Two electrons in an elliptic quantum dot in a magnetic field

Two electrons in a trap with frequencies 1 and 1.2, and a magnetic field of cyclotron frequency 1.5, have the relative Hamiltonian H = p² + ¼[1.5625x² + 2.0025y²] − 0.75L + λ/r on ℝ², in oscillator units, with λ = 9 and L the angular momentum. E₁ ≤ E₂ ≤ … are its triplet levels that are odd under inversion.

Bounds, including ρ, are rounded outwards (lower ones down, upper ones up), and the starting bound on E₁₄ is lowered by a further 0.001. Gaps come from the printed numbers.

At λ = 0 the modes have frequencies ½[√(2.2² + 1.5²) ∓ √(0.2² + 1.5²)], so the levels 0.574715(i + ½) + 2.087990(j + ½), with i + j odd, begin with 1.9061 at (1, 0), 3.0555 at (3, 0), 3.4193 at (0, 1), 4.2049 at (5, 0), 4.5688 at (2, 1), 5.3544 at (7, 0), 5.7182 at (4, 1), 6.0820 at (1, 2), 6.5038 at (9, 0), 6.8676 at (6, 1), 7.2315 at (3, 2), 7.5953 at (0, 3), 7.6532 at (11, 0) and 8.0171 at (8, 1). The tangent 9/r ≥ 13.5/2.67 − 4.5r²/2.67³ takes 0.9457 off each squared trap frequency, leaving modes 0.0981 and 1.6700. So E₁ ≥ 6.038 from 5.0562 + 1.5 × 0.0981 + 0.5 × 1.6700 and E₂ ≥ 6.234 from 5.0562 + 3.5 × 0.0981 + 0.5 × 1.6700.

Trial functions are rᵏ exp(ilθ) exp(−0.325r²), with θ the angle from the x axis and |l| ≤ k ≤ D. H sends rᵏ to (l² − k²)rᵏ⁻² + λrᵏ⁻¹ + (1.3k + 1.3 − 0.75l)rᵏ + (0.078125 − 0.11 cos²θ)rᵏ⁺², and between l = −1, 1 and 3, cos²θ has diagonal 1/2, 1/2, 1/2 and couplings 1/4 and 1/4.

Levels rise with λ, and if Eₙ₊₁ ≥ ρ, a state with mean η < ρ and variance σ² proves Eₙ ≥ η − σ²/(ρ − η). So start from E₁₄ ≥ 8.016, and raise λ while the Ritz value of E₁₃ (D = 28) stays under that.
λ | Ritz values just below η | η − σ²/(ρ − η) | from here on
0.75 | 6.70, 7.12, 7.65, 7.84 | 7.9337 − (3.7×10⁻²⁵)/(8.016 − 7.9337) | E₁₃ ≥ 7.933
0.75 | 6.55, 6.70, 7.12, 7.65 | 7.8355 − (1.6×10⁻¹²)/(7.933 − 7.8355) | E₁₂ ≥ 7.835
1 | 6.14, 6.70, 6.77, 7.21 | 7.7831 − (1.9×10⁻²¹)/(7.835 − 7.7831) | E₁₁ ≥ 7.783
2.5 | 6.11, 6.77, 7.17, 7.56 | 7.7140 − (1.4×10⁻¹⁸)/(7.783 − 7.7140) | E₁₀ ≥ 7.713
2.5 | 6.02, 6.11, 6.77, 7.17 | 7.5627 − (6.0×10⁻²³)/(7.713 − 7.5627) | E₉ ≥ 7.562
3.75 | 5.78, 6.48, 6.68, 7.28 | 7.5011 − (9.4×10⁻¹⁵)/(7.562 − 7.5011) | E₈ ≥ 7.501
4 | 5.60, 5.91, 6.55, 6.80 | 7.3816 − (6.8×10⁻²⁰)/(7.501 − 7.3816) | E₇ ≥ 7.381
5 | 5.23, 5.94, 6.45, 6.84 | 7.2859 − (2.1×10⁻²²)/(7.381 − 7.2859) | E₆ ≥ 7.285
5.75 | 5.21, 5.55, 6.19, 6.83 | 7.0636 − (4.2×10⁻¹⁷)/(7.285 − 7.0636) | E₅ ≥ 7.063
6 | 5.33, 5.66, 6.28 | 6.9552 − (3.7×10⁻²²)/(7.063 − 6.9552) | E₄ ≥ 6.955
7.75 | 6.07, 6.41 | 6.86402 − (3.28×10⁻¹⁹)/(6.955 − 6.86402) | E₃ ≥ 6.864
8.5 | 6.37 | 6.7293 − (8.8×10⁻²¹)/(6.864 − 6.7293) | E₂ ≥ 6.729

At λ = 9, take ρ = 6.729. The same inequality, Temple's, now bounds E₁ from the unrounded η and σ². E₁'s gap is relative to its Coulomb shift 4.65.
D | functions | E₁ | σ² for E₁ | gap | time
4 | 12 | [5.81, 6.63] | 0.084 | 18% | 8 ms
6 | 24 | [6.512, 6.566] | 0.0086 | 1.2% | 10 ms
8 | 40 | [6.5557, 6.5598] | 0.00067 | 0.088% | 20 ms
12 | 84 | [6.5593972, 6.5594024] | 8.6×10⁻⁷ | 0.00011% | 40 ms
16 | 144 | [6.559402176, 6.559402179] | 3.6×10⁻¹⁰ | 6.5×10⁻⁸% | 70 ms
Neither 3.0555 nor 6.234 could have served as Temple's ρ for E₁. E₁'s trial state has weights 0.0031, 0.2806, 0.6229, 0.0887, 0.0045, 0.0001 in l = −1, 1, 3, 5, 7, 9, and under 0.0001 in each other l.